# Bounds from the two-particle reduced Hamiltonian: one C–N π bond and one C–N σ bond of cytosine with its N1–C2 bond stretched to 1.55 Å

Cytosine (C₄H₅N₃O, SMILES Nc1cc[nH]c(=O)n1, with its heavy atoms numbered from the left), with its N1–C2 bond stretched from 1.35 to 1.55 Å. Bond lengths in Å: C2–N8 1.31. We keep 4 electrons in 4 localized RHF/6-31G orbitals, and freeze the other 54. Filled in the mean field: 1 = σ(N1–C2), 2 = π(C2–N8). Empty: 3 = π*(C2–N8), 4 = σ*(N1–C2).

H = Σ h_pq E_pq + ½ Σ (pq|rs) (E_pq E_rs − δ_qr E_ps), where E_pq = a†_p↑ a_q↑ + a†_p↓ a_q↓. It is defined by these rounded integrals, in units of 10 millihartree, with h_pq = h_qp and (pq|rs) = (qp|rs) = (rs|pq). Any others are zero.
h11 = −208, h22 = −157, h33 = −130, h44 = −127, h14 = 8, h23 = −7
(11|11) = 69, (11|22) = 30, (11|33) = 42, (11|44) = 65, (22|22) = 49, (22|33) = 42, (22|44) = 32, (33|33) = 49, (33|44) = 45, (44|44) = 66
(12|12) = 1, (13|13) = 2, (14|14) = 17, (23|23) = 10, (24|24) = 1, (34|34) = 3
(11|14) = 4, (11|23) = 7, (22|14) = −6, (22|23) = −7, (33|14) = −9, (33|23) = 4, (44|14) = 1, (44|23) = 8
(12|13) = 1, (12|24) = −1, (12|34) = −1, (13|24) = −1, (13|34) = −2, (14|23) = −3, (24|34) = 1

Proved bounds are rounded outwards, and the gaps between them come from the printed numbers. Means, estimates and other approximate numbers below are rounded one at a time, so a list of them can miss its exact total in the last digit, and one that shows as zero may just be small. The bounds and gains that are used to compare choices come from unrounded coefficients, so a proof with rounded ones can differ from them. Choices that are combined are tuned again together, so their gains do not simply add.

The aim is to bound the lowest energy E of 4 electrons from below, with a proof that diagonalizes only a two-particle matrix.

## A trial state

H is small enough to diagonalize numerically, so we use the ground state and its energy to choose a short trial state, allowing up to nine configurations and 36 determinants in all. For an upper bound, mix these configurations, where |2↑↓0⟩ means a†_1↑ a†_1↓ a†_2↑ a†_3↓ acting on the vacuum, and so on:
φ1 = |2200⟩
φ2 = |0202⟩
φ3 = |2020⟩
φ4 = |2↑↓0⟩ − |2↓↑0⟩
φ5 = |↑↑↓↓⟩ − 2|↑↓↑↓⟩ + |↑↓↓↑⟩ + |↓↑↑↓⟩ − 2|↓↑↓↑⟩ + |↓↓↑↑⟩
The determinant |2200⟩ has the energy −2·208 − 2·157 + 69 + 49 + 4·30 − 2·1 = −494. By the Slater–Condon rules, the lower triangle of ⟨φi|H + 494|φj⟩ is
φ1: 0
φ2: 17, 167
φ3: 10, 0, 100
φ4: −2, 0, 20, 106
φ5: −18, −12, −12, −12, 1686
Take ψ = 100 φ1 − 10 φ2 − 10 φ3 + 4 φ4 + φ5. Then ⟨ψ|H + 494|ψ⟩ = −30334 and ⟨ψ|ψ⟩ = 10244, so E ≤ −494 − 30334/10244 ≤ −496.96.

## Putting every pair in the lowest pair state

Each of N particles belongs to N − 1 pairs, so H is the sum over all pairs of M/(N − 1), where M = h(1) + h(2) + (N − 1) v(1, 2) is Coleman's reduced Hamiltonian for two particles, and v is the repulsion. If M's lowest eigenvalue is m, then M − m is a sum of projectors on pair states, each of which contributes the square of an operator that removes a pair. There are N(N − 1)/2 pairs, so E ≥ N m/2.

Write s12 for the singlet pair state of orbitals 1 and 2, t12 for their triplets, and so on. The diagonal of M is 2 h_pp + (N − 1)(pp|pp) for s_pp, and h_pp + h_qq + (N − 1)((pp|qq) ± (pq|pq)) for s_pq and t_pq. All eigenvalues below include the off-diagonal elements too, and were bounded in exact arithmetic.

With N = 4 electrons, the diagonal is
s11 −209, s12 −272, s13 −206, s14 −89, s22 −167, s23 −131, s24 −185, s33 −113, s34 −113, s44 −56
t12 −278, t13 −218, t14 −191, t23 −191, t24 −191, t34 −131
Its lowest singlet and triplet eigenvalues are at least −277.32 and −280.4, so E ≥ −2·280.4 = −560.8.

The same can be done with the 4 holes. The completely filled state has the energy −55. Holes repel each other as electrons do, and their one-particle matrix is minus the Fock matrix of that state, h′_pq = −h_pq − Σ_r (2 (pq|rr) − (pr|rq)):
h′11 = −115, h′22 = −88, h′33 = −162, h′44 = −202, h′14 = 14, h′23 = −18

With N = 4 holes, the diagonal is
s11 −23, s12 −110, s13 −145, s14 −71, s22 −29, s23 −94, s24 −191, s33 −177, s34 −220, s44 −206
t12 −116, t13 −157, t14 −173, t23 −154, t24 −197, t34 −238
Its lowest singlet and triplet eigenvalues are at least −226.37 and −239.04, so E ≥ −55 − 2·239.04 = −533.08.

Holes do better, so go on with holes. The bound is still about 36.1 below the upper bound.

## Limits on how the pairs can be distributed

From now on let s12 and t12 also stand for the mean numbers of hole pairs in those states, and n1 for the mean number of holes in orbital 1. Counting pairs gives 3 n1 = 2 s11 + Σ_q (s1q + t1q), over q ≠ 1. The bound lets all 6 pairs sit in one state, which fermions can't do. None of these quantities can be negative:
- 3 − Σ s, summed over all singlet states, which is half the excess of the total spin squared over its least value.
- 1 − n_p + s_pp, 2 − n_p − n_q + 2 s_pq and 6 − 3 n_p − 3 n_q + 2 t_pq, from squaring the operators that add a pair of holes (the D condition).
- n_p − 2 s_pp, n_p + s_pq − t_pq and 3 n_p − 3 s_pq − t_pq, from squaring the operators that flip a spin in p, or move a particle from p to q without or with a spin matrix (the G condition).
Subtracting any positive multiples of them from H only lowers it, and changes only the diagonal of M and a constant. Subtracting x s_pq or x t_pq lowers that element by 3x, and subtracting x n_p lowers each element by x for each of its particles in p.

Optimizing all 45 quantities together shows that they could raise the bound to about −509.05 (computed, not proved), and we look for a short proof that comes close to that. We add a few quantities at a time, and stop when the rest would close little of the gap to the upper bound.

## Round 1

The bound so far would be reached by about these numbers of pairs, after sharing out any under 0.1 among the rest:
t34 = 6
They imply n ≈ (0.00, 0.00, 2.00, 2.00), against (0.02, 0.02, 1.98, 1.98) in ψ. By itself a quantity can help only if it is negative for these numbers, and it can be used most heavily if it is nearly zero in ψ. Each table has a selection of the quantities not yet subtracted. Of those that are clearly negative, it has up to seven that are most negative compared with their effect on M, and any with Σ s. Of those that are clearly positive, it has the one that is smallest in ψ. The last column is what each quantity would add alone, with the best multiples (computed, not proved).

| quantity | for these numbers | in ψ | gain |
| --- | --- | --- | --- |
| 3 − Σ s | 3.00 | 0.00 | 0.0 |
| 1 − n3 + s33 | −1.00 | 0.01 | 15.6 |
| 1 − n4 + s44 | −1.00 | 0.01 | 8.6 |
| 2 − n3 − n4 + 2 s34 | −2.00 | 0.00 | 4.4 |
| n3 + s34 − t34 | −4.00 | 0.02 | 8.7 |
| n4 + s34 − t34 | −4.00 | 0.02 | 8.7 |

Optimizing these together, and leaving out those that add little, leads us to subtract
7.3(3 − Σ s) + 22.8(1 − n3 + s33) + 6(n3 + s34 − t34)

This leaves the constant 44.7 to pay, and the diagonal of M becomes
s11 −1.1, s12 −88.1, s13 −106.3, s14 −49.1, s22 −7.1, s23 −55.3, s24 −169.1, s33 −189.9, s34 −199.3, s44 −184.1
t12 −116, t13 −140.2, t14 −173, t23 −137.2, t24 −197, t34 −203.2
Its lowest singlet and triplet eigenvalues are at least −205.08 and −205.06, so E ≥ −55 − 2·205.08 − 44.7 = −509.86.

## Where the slack is

As we saw, all the quantities together give about −509.05. They only change the diagonal of M. The full D, Q and G conditions, whose squares also mix different orbitals, would give about −497.15 with the same limit on the spin (both computed, not proved).

The lower bound is at most 12.90 below the upper bound. Evaluating each nonnegative part in ψ shows where that slack lies.

| part | slack |
| --- | --- |
| 7.3(3 − Σ s) | 0.00 |
| 22.8(1 − n3 + s33) | 0.22 |
| 6(n3 + s34 − t34) | 0.13 |
| the pairs above the lowest eigenvalue of M | 12.55 |

## Result

So −509.86 ≤ E ≤ −496.96 is proved for this Hamiltonian. The window is 12.90 wide (about 129 millihartree). Diagonalizing in floating point gives E ≈ −497.04, which isn't part of the proof.

# The same method for one C–N π bond and one C–N σ bond of cytosine with its N1–C2 bond stretched to 2.10 Å

Cytosine (C₄H₅N₃O, SMILES Nc1cc[nH]c(=O)n1, with its heavy atoms numbered from the left), with its N1–C2 bond stretched from 1.35 to 2.10 Å. Bond lengths in Å: C2–N8 1.31. We keep 4 electrons in 4 localized RHF/6-31G orbitals, and freeze the other 54. Filled in the mean field: 1 = σ(N1–C2), 2 = π(C2–N8). Empty: 3 = π*(C2–N8), 4 = σ*(N1–C2).

H = Σ h_pq E_pq + ½ Σ (pq|rs) (E_pq E_rs − δ_qr E_ps), where E_pq = a†_p↑ a_q↑ + a†_p↓ a_q↓. It is defined by these rounded integrals, in units of 10 millihartree, with h_pq = h_qp and (pq|rs) = (qp|rs) = (rs|pq). Any others are zero.
h11 = −155, h22 = −152, h33 = −120, h44 = −128, h14 = 12, h23 = −4
(11|11) = 52, (11|22) = 26, (11|33) = 34, (11|44) = 52, (22|22) = 49, (22|33) = 43, (22|44) = 31, (33|33) = 49, (33|44) = 40, (44|44) = 55
(12|12) = 1, (13|13) = 2, (14|14) = 17, (23|23) = 11, (24|24) = 1, (34|34) = 2
(11|14) = 3, (11|23) = 6, (22|14) = −7, (22|23) = −7, (33|14) = −11, (33|23) = 3, (44|14) = −1, (44|23) = 6
(12|13) = 1, (12|24) = −1, (12|34) = −1, (13|24) = −1, (13|34) = −2, (14|23) = −3, (24|34) = 1

The aim is to bound the lowest energy E of 4 electrons from below, with a proof that diagonalizes only a two-particle matrix.

## A trial state

H is small enough to diagonalize numerically, so we use the ground state and its energy to choose a short trial state, allowing up to nine configurations and 36 determinants in all. For an upper bound, mix these configurations, where |↑20↓⟩ means a†_1↑ a†_2↑ a†_2↓ a†_4↓ acting on the vacuum, and so on:
φ1 = |2200⟩
φ2 = |0202⟩
φ3 = |2020⟩
φ4 = |↑20↓⟩ − |↓20↑⟩
φ5 = |↑↓↑↓⟩ − |↑↓↓↑⟩ − |↓↑↑↓⟩ + |↓↑↓↑⟩
The determinant |2200⟩ has the energy −2·155 − 2·152 + 52 + 49 + 4·26 − 2·1 = −411. By the Slater–Condon rules, the lower triangle of ⟨φi|H + 411|φj⟩ is
φ1: 0
φ2: 17, 77
φ3: 11, 0, 94
φ4: 4, −4, 0, 108
φ5: 8, 2, 2, 0, 278
Take ψ = 50 φ1 − 10 φ2 − 6 φ3 − 2 φ4 − φ5. Then ⟨ψ|H + 411|ψ⟩ = −13502 and ⟨ψ|ψ⟩ = 2648, so E ≤ −411 − 13502/2648 ≤ −416.09.

## Putting every pair in the lowest pair state

All eigenvalues below include the off-diagonal elements too, and were bounded in exact arithmetic.

With N = 4 electrons, the diagonal is
s11 −154, s12 −226, s13 −167, s14 −76, s22 −157, s23 −110, s24 −184, s33 −93, s34 −122, s44 −91
t12 −232, t13 −179, t14 −178, t23 −176, t24 −190, t34 −134
Its lowest singlet and triplet eigenvalues are at least −232.22 and −234.74, so E ≥ −2·234.74 = −469.48.

The same can be done with the 4 holes. The completely filled state has the energy −69. Holes repel each other as electrons do, and their one-particle matrix is minus the Fock matrix of that state, h′_pq = −h_pq − Σ_r (2 (pq|rr) − (pr|rq)):
h′11 = −101, h′22 = −84, h′33 = −148, h′44 = −153, h′14 = 19, h′23 = −14

With N = 4 holes, the diagonal is
s11 −46, s12 −104, s13 −141, s14 −47, s22 −21, s23 −70, s24 −141, s33 −149, s34 −175, s44 −141
t12 −110, t13 −153, t14 −149, t23 −136, t24 −147, t34 −187
Its lowest singlet and triplet eigenvalues are at least −185.09 and −189.2, so E ≥ −69 − 2·189.2 = −447.4.

Holes do better, so go on with holes. The bound is still about 31.3 below the upper bound.

## Limits on how the pairs can be distributed

From now on let s12 and t12 also stand for the mean numbers of hole pairs in those states, and n1 for the mean number of holes in orbital 1. Counting pairs gives 3 n1 = 2 s11 + Σ_q (s1q + t1q), over q ≠ 1. None of these quantities can be negative:
- 3 − Σ s, summed over all singlet states, which is half the excess of the total spin squared over its least value.
- 1 − n_p + s_pp, 2 − n_p − n_q + 2 s_pq and 6 − 3 n_p − 3 n_q + 2 t_pq, from squaring the operators that add a pair of holes (the D condition).
- n_p − 2 s_pp, n_p + s_pq − t_pq and 3 n_p − 3 s_pq − t_pq, from squaring the operators that flip a spin in p, or move a particle from p to q without or with a spin matrix (the G condition).
Subtracting x s_pq or x t_pq lowers that element by 3x, and subtracting x n_p lowers each element by x for each of its particles in p.

Optimizing all 45 quantities together shows that they could raise the bound to about −428.65 (computed, not proved), and we look for a short proof that comes close to that.

## Round 1

The bound so far would be reached by about these numbers of pairs, after sharing out any under 0.1 among the rest:
t13 = 0.28, t34 = 5.72
They imply n ≈ (0.09, 0.00, 2.00, 1.91), against (0.08, 0.03, 1.97, 1.92) in ψ. The last column is what each quantity would add alone, with the best multiples (computed, not proved).

| quantity | for these numbers | in ψ | gain |
| --- | --- | --- | --- |
| 3 − Σ s | 3.00 | 0.00 | 0.0 |
| 1 − n3 + s33 | −1.00 | 0.01 | 15.3 |
| 1 − n4 + s44 | −0.91 | 0.04 | 11.9 |
| 2 − n1 − n3 + 2 s13 | −0.09 | 0.03 | 0.3 |
| n1 + s13 − t13 | −0.19 | 0.00 | 0.6 |
| 2 − n3 − n4 + 2 s34 | −1.91 | 0.00 | 1.5 |
| n3 + s34 − t34 | −3.72 | 0.08 | 2.8 |
| n4 + s34 − t34 | −3.81 | 0.03 | 3.0 |

Optimizing these together, and leaving out those that add little, leads us to subtract
6.2(3 − Σ s) + 20.8(1 − n3 + s33) + 4.2(n4 + s34 − t34)

This leaves the constant 39.4 to pay, and the diagonal of M becomes
s11 −27.4, s12 −85.4, s13 −101.6, s14 −32.6, s22 −2.4, s23 −30.6, s24 −126.6, s33 −151.2, s34 −152.4, s44 −130.8
t12 −110, t13 −132.2, t14 −153.2, t23 −115.2, t24 −151.2, t34 −157.8
Its lowest singlet and triplet eigenvalues are at least −160.62 and −160.73, so E ≥ −69 − 2·160.73 − 39.4 = −429.86.

## Where the slack is

As we saw, all the quantities together give about −428.65. They only change the diagonal of M. The full D, Q and G conditions, whose squares also mix different orbitals, would give about −416.46 with the same limit on the spin (both computed, not proved).

The lower bound is at most 13.77 below the upper bound.

| part | slack |
| --- | --- |
| 6.2(3 − Σ s) | 0.00 |
| 20.8(1 − n3 + s33) | 0.28 |
| 4.2(n4 + s34 − t34) | 0.13 |
| the pairs above the lowest eigenvalue of M | 13.35 |
| rounding of the total and of the rows above | 0.01 |

## Result

So −429.86 ≤ E ≤ −416.09 is proved for this Hamiltonian. The window is 13.77 wide (about 138 millihartree). Diagonalizing in floating point gives E ≈ −416.29, which isn't part of the proof.

# The same method for one C–N π bond and one C–N σ bond of cytosine with its N1–C2 bond stretched to 3.00 Å

Cytosine (C₄H₅N₃O, SMILES Nc1cc[nH]c(=O)n1, with its heavy atoms numbered from the left), with its N1–C2 bond stretched from 1.35 to 3.00 Å. Bond lengths in Å: C2–N8 1.31. We keep 4 electrons in 4 localized RHF/6-31G orbitals, and freeze the other 54. Filled in the mean field: 1 = σ(N1–C2), 2 = π(C2–N8). Empty: 3 = π*(C2–N8), 4 = σ*(N1–C2).

H = Σ h_pq E_pq + ½ Σ (pq|rs) (E_pq E_rs − δ_qr E_ps), where E_pq = a†_p↑ a_q↑ + a†_p↓ a_q↓. It is defined by these rounded integrals, in units of 10 millihartree, with h_pq = h_qp and (pq|rs) = (qp|rs) = (rs|pq). Any others are zero.
h11 = −122, h22 = −147, h33 = −112, h44 = −118, h14 = 15, h23 = −1
(11|11) = 40, (11|22) = 23, (11|33) = 28, (11|44) = 41, (22|22) = 49, (22|33) = 43, (22|44) = 30, (33|33) = 49, (33|44) = 36, (44|44) = 45
(13|13) = 1, (14|14) = 17, (23|23) = 11, (24|24) = 1, (34|34) = 2
(11|14) = 3, (11|23) = 4, (22|14) = −9, (22|23) = −8, (33|14) = −13, (33|23) = 3, (44|14) = −2, (44|23) = 4
(12|13) = 1, (12|34) = −1, (13|24) = −1, (13|34) = −1, (14|23) = −3, (24|34) = 1

The aim is to bound the lowest energy E of 4 electrons from below, with a proof that diagonalizes only a two-particle matrix.

## A trial state

H is small enough to diagonalize numerically, so we use the ground state and its energy to choose a short trial state, allowing up to nine configurations and 36 determinants in all. For an upper bound, mix these configurations, where |2↑↓0⟩ means a†_1↑ a†_1↓ a†_2↑ a†_3↓ acting on the vacuum, and so on:
φ1 = |2200⟩
φ2 = |0202⟩
φ3 = |2020⟩
φ4 = |2↑↓0⟩ − |2↓↑0⟩
φ5 = |0022⟩
φ6 = |↑↓↑↓⟩ − |↑↓↓↑⟩ − |↓↑↑↓⟩ + |↓↑↓↑⟩
The determinant |2200⟩ has the energy −2·122 − 2·147 + 40 + 49 + 4·23 = −357. By the Slater–Condon rules, the lower triangle of ⟨φi|H + 357|φj⟩ is
φ1: 0
φ2: 17, 39
φ3: 11, 0, 88
φ4: −4, 0, 18, 98
φ5: 0, 11, 17, 0, 131
φ6: 8, 2, 2, 10, 8, 184
Take ψ = 50 φ1 − 18 φ2 − 7 φ3 + 3 φ4 + 2 φ5 − 2 φ6. Then ⟨ψ|H + 357|ψ⟩ = −24018 and ⟨ψ|ψ⟩ = 2911, so E ≤ −357 − 24018/2911 ≤ −365.25.

## Putting every pair in the lowest pair state

All eigenvalues below include the off-diagonal elements too, and were bounded in exact arithmetic.

With N = 4 electrons, the diagonal is
s11 −124, s12 −200, s13 −147, s14 −66, s22 −147, s23 −97, s24 −172, s33 −77, s34 −116, s44 −101
t12 −200, t13 −153, t14 −168, t23 −163, t24 −178, t34 −128
Its lowest singlet and triplet eigenvalues are at least −206.1 and −205.76, so E ≥ −2·206.1 = −412.2.

The same can be done with the 4 holes. The completely filled state has the energy −75. Holes repel each other as electrons do, and their one-particle matrix is minus the Fock matrix of that state, h′_pq = −h_pq − Σ_r (2 (pq|rr) − (pr|rq)):
h′11 = −84, h′22 = −82, h′33 = −137, h′44 = −121, h′14 = 27, h′23 = −8

With N = 4 holes, the diagonal is
s11 −48, s12 −97, s13 −134, s14 −31, s22 −17, s23 −57, s24 −110, s33 −127, s34 −144, s44 −107
t12 −97, t13 −140, t14 −133, t23 −123, t24 −116, t34 −156
Its lowest singlet and triplet eigenvalues are at least −155.43 and −160.5, so E ≥ −75 − 2·160.5 = −396.

Holes do better, so go on with holes. The bound is still about 30.8 below the upper bound.

## Limits on how the pairs can be distributed

From now on let s12 and t12 also stand for the mean numbers of hole pairs in those states, and n1 for the mean number of holes in orbital 1. Counting pairs gives 3 n1 = 2 s11 + Σ_q (s1q + t1q), over q ≠ 1. None of these quantities can be negative:
- 3 − Σ s, summed over all singlet states, which is half the excess of the total spin squared over its least value.
- 1 − n_p + s_pp, 2 − n_p − n_q + 2 s_pq and 6 − 3 n_p − 3 n_q + 2 t_pq, from squaring the operators that add a pair of holes (the D condition).
- n_p − 2 s_pp, n_p + s_pq − t_pq and 3 n_p − 3 s_pq − t_pq, from squaring the operators that flip a spin in p, or move a particle from p to q without or with a spin matrix (the G condition).
Subtracting x s_pq or x t_pq lowers that element by 3x, and subtracting x n_p lowers each element by x for each of its particles in p.

Optimizing all 45 quantities together shows that they could raise the bound to about −380.14 (computed, not proved), and we look for a short proof that comes close to that.

## Round 1

The bound so far would be reached by about these numbers of pairs, after sharing out any under 0.1 among the rest:
t13 = 0.99, t34 = 5.01
They imply n ≈ (0.33, 0.00, 2.00, 1.67), against (0.23, 0.05, 1.95, 1.77) in ψ. The last column is what each quantity would add alone, with the best multiples (computed, not proved).

| quantity | for these numbers | in ψ | gain |
| --- | --- | --- | --- |
| 3 − Σ s | 3.00 | 0.00 | 0.0 |
| 1 − n3 + s33 | −1.00 | 0.02 | 11.0 |
| 1 − n4 + s44 | −0.67 | 0.11 | 6.0 |
| 2 − n1 − n3 + 2 s13 | −0.33 | 0.04 | 0.7 |
| n1 + s13 − t13 | −0.66 | 0.01 | 1.4 |
| 2 − n3 − n4 + 2 s34 | −1.67 | 0.01 | 1.9 |
| n3 + s34 − t34 | −3.01 | 0.23 | 3.2 |
| n4 + s34 − t34 | −3.34 | 0.05 | 3.7 |

Optimizing these together, and leaving out those that add little, leads us to subtract
10.2(1 − n3 + s33) + 1.1(n4 + s34 − t34)

This leaves the constant 10.2 to pay, and the diagonal of M becomes
s11 −48, s12 −97, s13 −123.8, s14 −32.1, s22 −17, s23 −46.8, s24 −111.1, s33 −137.2, s34 −138.2, s44 −109.2
t12 −97, t13 −129.8, t14 −134.1, t23 −112.8, t24 −117.1, t34 −143.6
Its lowest singlet and triplet eigenvalues are at least −148.58 and −148.62, so E ≥ −75 − 2·148.62 − 10.2 = −382.44.

## Round 2

The bound so far would be reached by about these numbers of pairs, after sharing out any under 0.1 among the rest:
s13 = 0.36, s22 = 0.12, s33 = 1.4, s34 = 1.14, t13 = 0.58, t34 = 2.4
They imply n ≈ (0.31, 0.08, 2.43, 1.18).

| quantity | for these numbers | in ψ | gain |
| --- | --- | --- | --- |
| n3 − 2 s33 | −0.37 | 0.01 | 1.5 |
| 1 − n4 + s44 | −0.18 | 0.11 | 0.2 |
| 6 − 3 n1 − 3 n3 + 2 t13 | −1.06 | 0.13 | 0.8 |
| 3 n1 − 3 s13 − t13 | −0.72 | 0.02 | 0.7 |
| 2 − n1 − n4 + 2 s14 | 0.51 | 0.00 | 0.0 |
| 2 − n2 − n3 + 2 s23 | −0.51 | 0.02 | 1.7 |
| 6 − 3 n2 − 3 n3 + 2 t23 | −1.52 | 0.01 | 1.9 |
| 3 n4 − 3 s34 − t34 | −2.28 | 0.12 | 1.6 |

Optimizing these together with the ones subtracted earlier, and leaving out those that add little, leads us to subtract, in all,
12.1(1 − n3 + s33) + 2(6 − 3 n2 − 3 n3 + 2 t23) + 1.1(n4 + s34 − t34)

This leaves the constant 24.1 to pay, and the diagonal of M becomes
s11 −48, s12 −91, s13 −115.9, s14 −32.1, s22 −5, s23 −32.9, s24 −105.1, s33 −127.1, s34 −130.3, s44 −109.2
t12 −91, t13 −121.9, t14 −134.1, t23 −110.9, t24 −111.1, t34 −135.7
Its lowest singlet and triplet eigenvalues are at least −140.67 and −140.74, so E ≥ −75 − 2·140.74 − 24.1 = −380.58.

## Where the slack is

As we saw, all the quantities together give about −380.14. They only change the diagonal of M. The full D, Q and G conditions, whose squares also mix different orbitals, would give about −365.64 with the same limit on the spin (both computed, not proved).

The lower bound is at most 15.33 below the upper bound.

| part | slack |
| --- | --- |
| 12.1(1 − n3 + s33) | 0.22 |
| 2(6 − 3 n2 − 3 n3 + 2 t23) | 0.02 |
| 1.1(n4 + s34 − t34) | 0.06 |
| the pairs above the lowest eigenvalue of M | 15.04 |
| rounding of the total and of the rows above | −0.01 |

## Result

So −380.58 ≤ E ≤ −365.25 is proved for this Hamiltonian. The window is 15.33 wide (about 153 millihartree). Diagonalizing in floating point gives E ≈ −365.45, which isn't part of the proof.